Using the spin of an open shell in a 2-RDM bound: 9 electrons in 6 orbitals of the radical cation of thiozone

S₃⁺, the radical cation of thiozone (SMILES S=S=S, with its heavy atoms numbered from the left). It lies in the yz plane. Bond lengths in Å: S2–S3 1.93. We keep 9 electrons in 6 delocalized ROHF/6-31G orbitals of the doublet, named by their main parts, and freeze the other 38. Filled in the mean field: 1 = s(S3), 2 = πx(S2–S3) + px(S1), 3 = p(S3), 4 = πx(S2–S3) − px(S1). Half filled: 5 = p(S1). Empty: 6 = πx*(S2–S3).

H = Σ h_pq E_pq + ½ Σ (pq|rs)(E_pq E_rs − δ_qr E_ps), where E_pq = a_p†a_q + b_p†b_q, and a and b annihilate up and down electrons. Our bounds are for this finite model, defined by these rounded integrals, with h_pq = h_qp, (pq|rs) = (qp|rs) = (rs|pq) and all others zero. Repulsion integrals under 2 were replaced by their mean field. All energies are in millihartree.
h11 = −3599, h22 = −2839, h33 = −3160, h44 = −2729, h55 = −2560, h66 = −2827, h13 = −17, h15 = 4, h24 = −187, h26 = 90, h35 = −1, h46 = 255
(11|11) = 549, (11|22) = 240, (11|33) = 480, (11|44) = 262, (11|55) = 160, (11|66) = 353, (22|22) = 343, (22|33) = 244, (22|44) = 287, (22|55) = 284, (22|66) = 308, (33|33) = 480, (33|44) = 252, (33|55) = 170, (33|66) = 328, (44|44) = 320, (44|55) = 323, (44|66) = 275, (55|55) = 467, (55|66) = 225, (66|66) = 339
(12|12) = 14, (13|13) = 102, (14|14) = 33, (15|15) = 5, (16|16) = 57, (23|23) = 5, (24|24) = 84, (25|25) = 8, (26|26) = 75, (34|34) = 9, (36|36) = 14, (45|45) = 16, (46|46) = 87, (56|56) = 5
(11|13) = 2, (11|15) = 23, (11|24) = 91, (11|26) = −57, (11|35) = 3, (11|46) = −129, (22|15) = −8, (22|24) = 5, (22|26) = 54, (22|46) = 32, (33|15) = 11, (33|24) = 78, (33|26) = −39, (33|35) = 3, (33|46) = −101, (44|13) = 3, (44|15) = −7, (44|24) = −39, (44|26) = −23, (44|35) = −2, (44|46) = 23, (55|13) = 8, (55|15) = −18, (55|24) = −94, (55|26) = −10, (55|35) = −4, (55|46) = 83, (66|15) = 2, (66|24) = 51, (66|26) = 16, (66|46) = −37
(12|14) = 21, (12|16) = −28, (13|24) = −4, (13|26) = −3, (14|16) = −43, (15|24) = 7, (15|26) = −4, (15|46) = −11, (23|34) = 6, (23|36) = −7, (24|26) = 19, (24|35) = 2, (24|46) = −65, (25|45) = −10, (25|56) = −4, (26|46) = 34, (34|36) = −11, (35|46) = −2, (45|56) = 7

How cheaply can we narrow the window on the energy E of the lowest doublet, and how much comes from its spin alone? The variational 2-RDM (two-electron reduced density matrix) lower bound, or bootstrap, is a semidefinite program. Its unknowns are the one- and two-body moments (expectation values), and it minimizes ⟨H⟩ under conditions that the true state meets. The moments that it finds, the minimizer, need not be those of any state. They can be taken real, and averaged over spin rotations and the changes of orbitals' signs that leave H unchanged. For an open shell, averaging over rotations makes the program smaller but the bound weaker. We start with the sum rules ⟨N⟩ = 9, ⟨E_pq N⟩ = 9⟨E_pq⟩ and ⟨S²⟩ = ¾, and with ⟨O†O⟩ ≥ 0 for every O that removes two electrons (the P condition), adds two (Q) or moves one (G). Our plan from the start is to take the state with Sz = S in place of the average over rotations. In the first step we compare that with some cheap conditions, and then we set a target for the gap. At each later step we try further conditions, going on to larger ones, up to a limit, if none gains much. We shortlist them by their results, and from that list keep the cheapest that meets the target, or else the cheapest that gains at least two thirds as much as the best.

For orbital 1, say, α1 = a1†a1, β1 = b1†b1, α1′ = 1 − α1, n1 = E11, m1 = 2 − n1, q1 = n1 − 1, S1 is its spin, and z1, s1 and d1 project on zero, single and double occupation. A configuration lists the number of electrons in each orbital. The upper bound comes from a trial state, here the lowest doublet eigenvector, at −17155.631. Its main configurations, with their weights rounded down, are 222210 87.7%, 222012 6.5%, 212112 2.8%, 222111 1.1%, 202212 1.1%, 221121 0.15%. Numbers are computed in floating point unless they are called proved. Proved bounds are rounded outwards. Unproved energies and gains can be off by 1 in their last digit, as we round them so that they add up. Working uses the printed numbers, an expectation value given without working uses the unrounded moments, and a 0 may be a small number rounded.

Step 1. P, Q and G give −17160.551, which leaves a gap of 4.920. We show a few of the moments, rounded, in units of 10⁻⁴. We mostly pick ones that differ a lot from the trial state's, or that a test below depends on.
moment | meaning | trial state | minimizer
q5 | excess electrons in p(S1) | 31 | 1291
s5 | p(S1) singly occupied | 9969 | 8700
S2·S5 | spin correlation of orbital 2 and p(S1) | −22 | 48
S4·S5 | spin correlation of orbital 4 and p(S1) | −27 | 60
S4·S6 | spin correlation of orbital 4 and πx*(S2–S3) | 14 | −317
E64 | an electron from orbital 4 to πx*(S2–S3) | −194 | −742
E64n6 | an electron from orbital 4 to πx*(S2–S3), times electrons in πx*(S2–S3) | 12 | 286
Against the trial state, the minimizer changes the terms of H that move no electrons by +11.39. Among the others, it saves most on moving an electron from orbital 4 to πx*(S2–S3) (−11.68), then an electron from orbital 2 to πx*(S2–S3) (−8.84), then a pair from orbital 2 to πx*(S2–S3) (−6.86).

In this step we search separately for inequalities that involve the total spin, and reserve up to two numbered tests for them, even if other kinds of test promise more. To find the other numbered tests, we scan thousands of simple inequalities and equations at the minimizer, and pick a few that it breaks, favouring short ones with a large estimated gain.

(1) Let T = S3 + S5, the spin of p(S3) and p(S1), and R = S − T. They must couple to spin ½, so T·S = ½(S² + T² − R²) is 0 if T² = 0, and otherwise has these ranges: T² = ¾, −¼ to ¾; T² = 2, −½ to 1. So T² − T·S ≥ 0.
⟨T·R⟩ = ⟨S1·S3 + S2·S3 + S3·S4 + S3·S6 + S1·S5 + S2·S5 + S4·S5 + S5·S6⟩ = 0 + 2 + (−4) + (−1) + (−1) + 48 + 60 + (−21) = 83
With T·S = T² + T·R, ⟨T² − T·S⟩ = ⟨−T·R⟩ = −83, which is impossible. The trial state gives 120.

(2) While p(S1) holds one electron, the other orbitals have spin 0 or 1, to make ½ in all. Then S5·S = ½(S² + S5² − (S − S5)²) is ¾ or −¼. So S5·S ≤ ¾ s5.
⟨S5·S⟩ = ⟨¾ s5 + S1·S5 + S2·S5 + S3·S5 + S4·S5 + S5·S6⟩ = ¾(8700) + (−1) + 48 + 0 + 60 + (−21) = 6611
⟨¾ s5 − S5·S⟩ = ¾(8700) − 6611 = −86, which is impossible. The trial state gives 120. Mixing in 86/206 ≈ 42% of the trial state would repair it, so alone it can close at most that much of the gap.

Erdahl's T2 condition is ⟨O†O + OO†⟩ ≥ 0 for any sum O of products of a creator followed by two annihilators. The three-body terms cancel.
(3) This tests the amplitude for moving an electron from orbital 4 to πx*(S2–S3) with the T2 operators u = b6†a4a6, v = b4†a4a6 and w = b5†a5a6, writing (u,v) for ⟨u†v + vu†⟩.
(u,u) = ⟨α4α6β6′ + α4′α6′β6⟩ = ⟨½ n6 − d6 + ⅔ S4·S6⟩ = ½(2472) − 1001 + ⅔(−317) ≈ 23.7
(v,v) = ⟨α4β4′α6 + α4′β4α6′⟩ = ⟨½ m4 − z4 + ⅔ S4·S6⟩ = ½(2710) − 718 + ⅔(−317) ≈ 426
(w,w) = ⟨α5β5′α6 + α5′β5α6′⟩ = ⟨½ s5 + ⅔ S5·S6⟩ = ½(8700) + ⅔(−21) = 4336
(u,v) = ⟨b6†b4α4′ − b6†b4α6⟩ = ⟨−½ E64n6 + ½ E64m4⟩ = −½(286) + ½(−52) = −169
(u,w) = ⟨−a5†b6†b5a4⟩ = ⟨−⅙ E64 − ⅙ E64q5 − ⅓ E54E65⟩ = −⅙(−742) − ⅙(−449) − ⅓(−1492) ≈ 696
(v,w) = ⟨−a4†b5†b4a5⟩ = ⟨⅔ S4·S5⟩ = ⅔(60) = 40
For O = 6u + 2v − w, (O,O) = 36(23.7) + 4(426) + 4336 + 24(−169) − 12(696) − 4(40) ≈ −5675, which is impossible. The trial state gives 2867. So alone it can close at most 5675/8542 ≈ 66% of the gap.

Braces limit O to some orbitals. Three sets in braces give the orbitals for each of O's three factors. Doublet or quartet limits O to that spin.
A condition's cost is its number of Lagrange multipliers: one for an equation or inequality, and r(r + 1)/2 for each spin block with r rows, which makes 2034 for P, Q and G. Its least eigenvalue is that of its matrix at the current minimizer, in the moments' units, with a row for each distinct product of operators. Its gain is the rise in the bound when we add it and solve again.
Instead of averaging over rotations, we can take the member |ψ⟩ of the multiplet with Sz = S. Its up and down moments are then separate unknowns, the sum rules say that N↑ − 5, N↓ − 4 and S₊ = Σ a_p†b_p annihilate it, and each block has one change in Sz instead of one spin.
To search for good orbitals for a type of condition, we estimate the gains of many choices, solve with up to three of the most promising, and list the best. Other candidates may just take the orbitals of a numbered test. In all we solve with 10 conditions, and list 7.
condition | cost | least eigenvalue | gain
(2) alone | 1 | – | 0.054
(3) alone | 1 | – | 0.321
(2) for every choice of orbitals | 6 | – | 0.062
(1) for every choice of orbitals | 15 | – | 0.064
T2 on {2,4,6}†{2,4}{2,4,6} | 345 | −178 | 0.942
quartet T2 on {2,3,4,5,6} | 1275 | −221 | 1.725
P, Q and G for Sz = S | 5772 | – | 3.086
Taking Sz = S gains most in this table, but we put a low cap on the others' cost. Adding all of T1 instead, as defined below, would gain 1.289 at a cost of 2695. As planned, we take Sz = S from now on, and the gap falls to 1.834. We set a target of 0.2.

Step 2. The unit is now 10⁻⁵.
moment | meaning | trial state | minimizer
s5 | p(S1) singly occupied | 99685 | 93645
α3 − β3 | spin density of p(S3) | 278 | 3345
α5 − β5 | spin density of p(S1) | 98085 | 91867
S1·S5 | spin correlation of s(S3) and p(S1) | 0 | −8
E64 | an electron from orbital 4 to πx*(S2–S3) | −1936 | −5440

T1 is like T2, but for products of three annihilators. The negative eigenvalues of the whole T1 matrix, over spin orbitals, add up to −3282 in those units, with most weight on products of the orbitals 445 (30%), 366 (26%), 245 (11%) and 266 (9%). Those of T2 add up to −34390, led by 6†45 (8%), 4†36 (7%), 4†26 (5%) and 2†36 (4%).

(4) X = α1′ + β5 − β1′ takes integer values, so X(X − 1) ≥ 0.
⟨½X(X − 1)⟩ = ⟨β1′ − α1′β1′ + α1′β5 − β1′β5⟩ = 143 − 96 + 5 − 82 = −30, which is impossible. The trial state gives 0.1.

(5) In a doublet, the spins of p(S1) and πx*(S2–S3) are correlated equally along every axis, since S5·S6 − 3 S5z S6z has spin 2, which can't couple ½ to ½.
⟨S5·S6 − 3 S5z S6z⟩ = ⟨−½ α5α6 + ½ β5α6 + ½ α5β6 − a5†b6†b5a6 − ½ β5β6⟩ = −½(12230) + ½(3733) + ½(12045) − 510 − ½(2959) = −215.5, which is impossible.

We can ask that a few orbitals have a positive reduced density matrix, with only the electron numbers and spins that the other orbitals can complete. Its higher moments are new unknowns, shared with any other condition on those orbitals. Spin-resolved P, Q and G count only the part of O|ψ⟩ whose spin equals its Sz = M ≥ 0. With O′ = [S₊, O] and O″ = [S₊, O′], its squared norm is ⟨O†O⟩ − ⟨O′†O′⟩/(2M + 2) + ⟨O″†O″⟩/(2(2M + 2)(2M + 3)). The quadrupole sum rules say that all two-body operators of spin 2 have zero expectation in a doublet.
We solve with 14 conditions, and list 10.
condition | cost | least eigenvalue | gain
(4) for every choice of orbitals | 30 | – | 0.009
density matrix of {2,4,6} | 100 | – | 0.289
T2 on {3,5} | 116 | −38 | 0.005
quadrupole sum rules | 120 | – | 0.265
T1 on {4,6}{4,6}{3,5,6} | 162 | −926 | 0.140
T2 on {3}†{2,4,6}{2,4,6} | 168 | −881 | 0.134
T1 on {2,4,5,6} | 620 | −1498 | 0.582
spin-resolved Q | 786 | 0 | 0.000
spin-resolved P | 786 | 727 | 0.000
spin-resolved G | 3294 | −216 | 0.145
We keep T1 on {2,4,5,6}, and the gap falls to 1.252.

Step 3. The unit is now 10⁻⁴.
moment | meaning | trial state | minimizer
s5 | p(S1) singly occupied | 9969 | 9683
z2 | orbital 2 empty | 117 | 182
α3 − β3 | spin density of p(S3) | 28 | 268
α5 − β5 | spin density of p(S1) | 9809 | 9385
E64 | an electron from orbital 4 to πx*(S2–S3) | −194 | −425

The negative eigenvalues of T1 add up to −91, led by 366 (62%), 445 (6%), 245 (5%) and 346 (5%). Those of T2 add up to −1926, led by 2†36 (7%), 4†36 (4%), 6†45 (4%) and 2†34 (4%).

(6) This tests the amplitude for moving an electron from orbital 2 to orbital 4 with the T2 operators u = a2†b2b5, v = a2†b2b3, w = a4†b2b5 and x = a4†b2b3.
(u,u) = ⟨α2′β2β5 + α2β2′β5′⟩ = ⟨β2′ − α2′β2′ + α2′β5 − β2′β5⟩ = 96
(v,v) = ⟨α2′β2β3 + α2β2′β3′⟩ = ⟨α2′ − α2′β2′ − α2′β3′ + β2′β3′⟩ = 137
(w,w) = ⟨β2α4′β5 + β2′α4β5′⟩ = ⟨β2′ − β2′α4′ − β2′β5 + α4′β5⟩ = 231
(x,x) = ⟨β2β3α4′ + β2′β3′α4⟩ = ⟨α4′ + β2′β3′ − β2′α4′ − β3′α4′⟩ = 687
(u,v) = ⟨b5†b3α2′ − b5†b3β2′⟩ = −19
(u,w) = ⟨a4†a2β2′ − a4†a2β5⟩ = −166
(u,x) = ⟨−a4†b5†b3a2⟩ = 71
(v,w) = ⟨−a2†b5†b3a4⟩ = −23
(v,x) = ⟨−a4†a2 + a4†a2β2′ + a4†a2β3′⟩ = 300
(w,x) = ⟨−b5†b3β2′ + b5†b3α4′⟩ = −96
For O = 3u + 2v + 2w − x, (O,O) = 9(96) + 4(137) + 4(231) + 687 + 12(−19) + 12(−166) − 6(71) + 8(−23) − 4(300) − 4(−96) = −623, which is impossible. The trial state gives 207.

(7) In a doublet, the spins of p(S3) and p(S1) are correlated equally along every axis, since 3 S3z S5z − S3·S5 has spin 2, which can't couple ½ to ½.
⟨3 S3z S5z − S3·S5⟩ = ⟨−½ α3′α5 + ½ β3′α5 + ½ α3′β5 + a3†b5†b3a5 − ½ β3′β5⟩ = −½(16) + ½(223) + ½(2) + 25 − ½(282) = −11.5, which is impossible.

The Brillouin conditions are ⟨[H, E_pq]⟩ = 0, which holds in any eigenstate.
We solve with 15 conditions, and list 12.
condition | cost | least eigenvalue | gain
(6) with any coefficients | 10 | −37 | 0.032
Brillouin conditions | 15 | – | 0.000
density matrix of {2,4,6} | 100 | – | 0.082
density matrix of {2,3,4} | 100 | – | 0.178
T2 on {1,5} | 116 | −3.2 | 0.005
quadrupole sum rules | 120 | – | 0.113
T1 on {2,3,4,6} | 620 | −33 | 0.062
spin-resolved P | 786 | 54 | 0.000
spin-resolved Q | 786 | 0 | 0.000
T2 on {2,4,6}†{5}{2,4,6} | 846 | −76 | 0.634
T1 on {4,6}{2,4,6}{3,4,5,6} | 926 | −4.5 | 0.002
spin-resolved G | 3294 | −9.6 | 0.173
We keep T2 on {2,4,6}†{5}{2,4,6}, and the gap falls to 0.618.

Step 4. The unit is now 10⁻⁵.
moment | meaning | trial state | minimizer
s5 | p(S1) singly occupied | 99685 | 97472
m3n6 | holes in p(S3) times electrons in πx*(S2–S3) | 342 | 2625
α3 − β3 | spin density of p(S3) | 278 | 1355
α5 − β5 | spin density of p(S1) | 98085 | 94975
S3·S5 | spin correlation of p(S3) and p(S1) | 0 | −607
Against the trial state, the minimizer changes the terms of H that move no electrons by +2.95. Among the others, it saves most on moving an electron from orbital 4 to πx*(S2–S3) (−3.44), then a pair from orbital 2 to πx*(S2–S3) (−1.41).

The negative eigenvalues of T1 add up to −83, led by 456 (26%), 445 (25%), 366 (18%) and 245 (15%). Those of T2 add up to −10507, led by 2†36 (4%), 2†34 (4%), 2†24 (4%) and 2†46 (3%).

(8) X = α1′ + β2′ + α3′ + β4′ − β6 takes integer values, so X(X − 1) ≥ 0.
⟨½X(X − 1)⟩ = ⟨β6 + α1′β2′ + α1′α3′ + α1′β4′ − α1′β6 + β2′α3′ + β2′β4′ − β2′β6 + α3′β4′ − α3′β6 − β4′β6⟩ = 11429 + 1 + 0 + 2 − 96 + 16 + 219 − 2825 + 193 − 264 − 8784 = −109, which is impossible. The trial state gives 0.8.

(9) This tests the amplitude for moving an electron from s(S3) to p(S3) with the T2 operators u = a1†b1b5, v = a3†b3b5 and w = a3†b1b5.
(u,u) = ⟨α1′β1β5 + α1β1′β5′⟩ = ⟨β1′ − α1′β1′ + α1′β5 − β1′β5⟩ = 144 − 96 + 4 − 112 = −60, which is already impossible
(v,v) = ⟨α3′β3β5 + α3β3′β5′⟩ = ⟨β3′ − α3′β3′ + α3′β5 − β3′β5⟩ = 1834 − 57 + 3 − 1827 = −47, which is already impossible
(w,w) = ⟨β1α3′β5 + β1′α3β5′⟩ = ⟨β1′ − β1′α3′ − β1′β5 + α3′β5⟩ = 144 − 0 − 112 + 3 = 35
(u,v) = ⟨−a1†b3†b1a3⟩ = 0
(u,w) = ⟨a3†a1β1′ − a3†a1β5⟩ = −1 − 1 = −2
(v,w) = ⟨−b3†b1 + b3†b1α3′ + b3†b1β5⟩ = −(−201) + (−1) + (−216) = −16
For O = 6u + 4v + w, (O,O) = 36(−60) + 16(−47) + 35 + 48(0) + 12(−2) + 8(−16) = −3029, which is impossible. The trial state gives 113.

We solve with 14 conditions, and list 11.
condition | cost | least eigenvalue | gain
(8) alone | 1 | – | 0.017
density matrix of {2,4,6} | 100 | – | 0.085
density matrix of {1,3,5} | 100 | – | 0.035
T2 on {1,5} | 116 | −60 | 0.018
quadrupole sum rules | 120 | – | 0.160
T2 on {1,3}†{5}{1,3} | 176 | −68 | 0.031
T1 on {1,2,3,4} | 620 | 85658 | 0.000
spin-resolved P | 786 | 515 | 0.000
spin-resolved Q | 786 | 0 | 0.000
T2 on {2,4,6}†{3}{2,4,6} | 846 | −249 | 0.168
spin-resolved G | 3294 | −93 | 0.126
The last addition has raised the gain of T2 on {1,5} from 0.005 to 0.018. We keep the quadrupole sum rules, and the gap falls to 0.458.

Step 5.
moment | meaning | trial state | minimizer
m3 | holes in p(S3) | 345 | 2126
α3 − β3 | spin density of p(S3) | 278 | 1228
α5 − β5 | spin density of p(S1) | 98085 | 95969
S3·S5 | spin correlation of p(S3) and p(S1) | 0 | −546
E64 | an electron from orbital 4 to πx*(S2–S3) | −1936 | −3075

The negative eigenvalues of T1 add up to −89, led by 456 (28%), 445 (28%), 366 (14%) and 245 (11%). Those of T2 add up to −8287, led by 2†36 (5%), 2†46 (4%), 2†45 (4%) and 2†34 (3%).

(10) This tests the amplitude for moving an electron from s(S3) to p(S3) with the T2 operators u = a3†b3b5 and v = a3†b1b5.
(u,u) = ⟨α3′β3β5 + α3β3′β5′⟩ = ⟨β3′ − α3′β3′ + α3′β5 − β3′β5⟩ = 1677 − 55 + 7 − 1657 = −28, which is already impossible
(v,v) = ⟨β1α3′β5 + β1′α3β5′⟩ = ⟨β1′ − β1′α3′ − β1′β5 + α3′β5⟩ = 140 − 0 − 70 + 7 = 77
(u,v) = ⟨−b3†b1 + b3†b1α3′ + b3†b1β5⟩ = −(−195) + 0 + (−210) = −15
For O = 4u + v, (O,O) = 16(−28) + 77 + 8(−15) = −491, which is impossible. The trial state gives 103.

T2′ extends T2 by letting each of its two squares add its own single annihilators, on any of the same orbitals, to O.
We solve with 22 conditions, and list 12. From a long list like this one we also drop some at random, but never the best of all.
condition | cost | least eigenvalue | gain
T2 on {3}†{5}{1,3} | 48 | −30 | 0.006
density matrix of {3,5,6} | 100 | – | 0.036
(10) for every choice of orbitals | 120 | – | 0.006
density matrices of {1,3,5}, {2,3,5}, {3,4,5} and {3,5,6} | 400 | – | 0.044
spin-resolved Q | 786 | 0 | 0.000
spin-resolved P | 786 | 390 | 0.000
T2 on {2,4,6}†{3}{2,4,6} | 846 | −168 | 0.110
T1 on {2,3,4,5,6} | 2660 | −68 | 0.016
spin-resolved G | 3294 | −60 | 0.082
T2 on {2,3,4}†{2,3,4,6}{2,3,4,6} | 4764 | −57 | 0.026
T2′ on {2,4,5,6} | 9912 | −92 | 0.393
T2 on {2,3,4,5}†{2,3,4}{2,4,5,6} | 14904 | −264 | 0.156
We keep T2′ on {2,4,5,6}, and the gap falls to 0.065.

That meets the target. All three spin-resolved conditions and the quadrupole sum rules, in place of our additions, would leave 1.448. Leaving out each addition in turn would lose 0.003, 0.000, 0.022 and 0.393. So T2 on {2,4,6}†{5}{2,4,6}, the costliest that the target can spare, could now be dropped, which would save 846 and leave a gap of 0.065. For comparison, P, Q and G for Sz = S would leave 0.993 with all of T1 at a cost of 8610, or 0.000 with all of T2′ at a cost of 109632.

For the conditions that we kept, the Lagrange multipliers write H as a constant plus terms with nonnegative expectation values (a sum-of-squares certificate, too long to print). Rounding them and the trial state, checking in exact arithmetic and rounding the result outwards proves −17155.696 ≤ E ≤ −17155.631.
Evaluating the certificate in the trial state shows where the remaining gap is, rounded so as to add up: 0.013 in Q, 0.023 in G, 0.003 in T1 on {2,4,5,6} and 0.026 in T2′ on {2,4,5,6}. The other conditions have under 0.001 each.